Is there a gap in a qubit chain with the moves 010 ↔ 110 and 101 ↔ 111?

Each site of an infinite chain has the states |0⟩, |1⟩, and H = Σhᵢ, where hᵢ acts on 3 consecutive sites as P₁ + P₂, with orthogonal projectors on
P₁: |010⟩ + |110⟩
P₂: 2|101⟩ − |111⟩
Bound Δ, the infimum of the positive spectrum over all finite defects and domain walls between zero-energy states.

All bounds are rounded outwards (lower ones down, upper ones up). The percentage width comes from the printed bounds, as does the percentage after “at least”, which is rounded down.

Up to period 3, the repeating pattern on which no term acts is 0.

Upper bounds. H maps a finite defect in such patterns only to other shapes and positions of it, and any positive level among these is at least Δ. A search of hundreds of defects for low levels gave these examples:
- …000 1 000… and …000 11 000… form a closed class, which stays in place. On it 2H = [[1,1], [1,1]]. Here there is 1 zero mode, and the next level is 1.
- …000 101 000… reaches more than 1000 shapes. Keeping 3, 10, 40, 200, 1000 of them, always adding the narrowest neighbour (widths up to 4, 5, 7, 10, 12), and minimizing ⟨H²⟩/⟨H⟩, which ignores zero modes, gives Δ ≤ 0.689, 0.2154, 0.21208, 0.21208, 0.21208.

On 4 sites, h₁+h₂ splits the strings on which it acts into connected classes:
0010 0110 (and 1 more with this spectrum): [[1,1], [1,1]]/2, eigenvalues 0, 1
0101 0111 1011 1101 1111: [[13,−4,0,5,0], [−4,2,0,0,0], [0,0,8,0,−4], [5,0,0,13,−4], [0,0,−4,−4,4]]/10, characteristic polynomial x(125x⁴ − 500x³ + 645x² − 290x + 22), eigenvalues 0, 0.0942, 0.860, 1.14, 1.91
1010 1110: [[13,1], [1,7]]/10, characteristic polynomial 10x² − 20x + 9, eigenvalues (10 − √10)/10, (10 + √10)/10

On 5 sites, h₁+h₂+h₃ has these classes:
00010 00110 (and 3 more with this spectrum): [[1,1], [1,1]]/2, eigenvalues 0, 1
the 10 strings connected to 00101: eigenvalues 0.0116, 0.0885, 0.170, 0.848, …
01010 01110 10010 10110 11010 11110: [[18,1,0,0,5,0], [1,7,0,0,0,0], [0,0,5,5,0,0], [0,0,5,13,0,−4], [5,0,0,0,18,1], [0,0,0,−4,1,9]]/10, characteristic polynomial 1000x⁶ − 7000x⁵ + 18960x⁴ − 25160x³ + 16975x² − 5367x + 576, eigenvalues 0.209, 0.689, 0.776, 1.31, …
10100 11100: [[13,1], [1,7]]/10, characteristic polynomial 10x² − 20x + 9, eigenvalues (10 − √10)/10, (10 + √10)/10

Lower bounds. Let εₘ be the least nonzero level of m consecutive terms with open ends. Terms more than 2 apart commute, so their products are ≥ 0, and ‖h‖ ≤ 1. Squaring the block and adding its translates, as Knabe did, then gives Δ ≥ (mεₘ − 2²)/(m − 2), which no length below makes positive. More flexibly, a semidefinite program makes Σᵢⱼhᵢhⱼ/(m − |i − j|) − γΣhᵢ/m + Y⊗1 − 1⊗Y ≥ 0 on the block, where Y acts on the excited states of m − 1 terms, within each class of strings that they connect. Over all translates Y cancels and only distant products are missing, so H² ≥ γH and Δ ≥ γ.
m | largest matrix | εₘ ≥ | in the class of | unknowns in Y | γ | seconds
3 | 10 | 0.0115 | 00101 | 15 | fails (≈ −0.64) | 0.03
4 | 20 | 0.0125 | 000101 | 83 | 0.2078 | 0.08
5 | 40 | 0.0125 | 0000101 | 323 | 0.21158 | 0.2
6 | 80 | 0.0125 | 00000101 | 1267 | 0.21186 | 1
7 | 160 | 0.0125 | 000000101 | – | not run | 0.05
8 | 320 | 0.0125 | 0000000101 | – | not run | 0.1

What mattered at m = 6. Each version of that inequality is limited by a worst block state (uncertified), whose products at distance 0, 1, … add up to about the best γ, in units of its energy. With Y = 0 it has ≈0, 7, <1, 40, 38, 15% of its energy on successive terms, whereas Y forces equal shares.
version | % of its energy in the leading parts of h | products by distance | γ
Y = 0 | P₁: 51, P₂: 49 | 1.000, −1.009, −0.294, 0.117, 0.003, ≈0 | none
no products beyond distance 2 | P₂: 55, P₁: 45 | 1.000, −0.177, −0.625 | 0.197
full | P₂: 55, P₁: 45 | 1.000, −0.164, −0.634, 0.008, 0.002, 0.0001 | 0.21186

So 0.21186 ≤ Δ ≤ 0.21208, a width of 0.10% of the upper bound. The level ε₈ ≤ 0.0126, with ≈0, ≈0, ≈0, <1, 3, 31, 47, 19% of its energy on successive terms, lies at least 94% below Δ: the ends put it inside the bulk gap.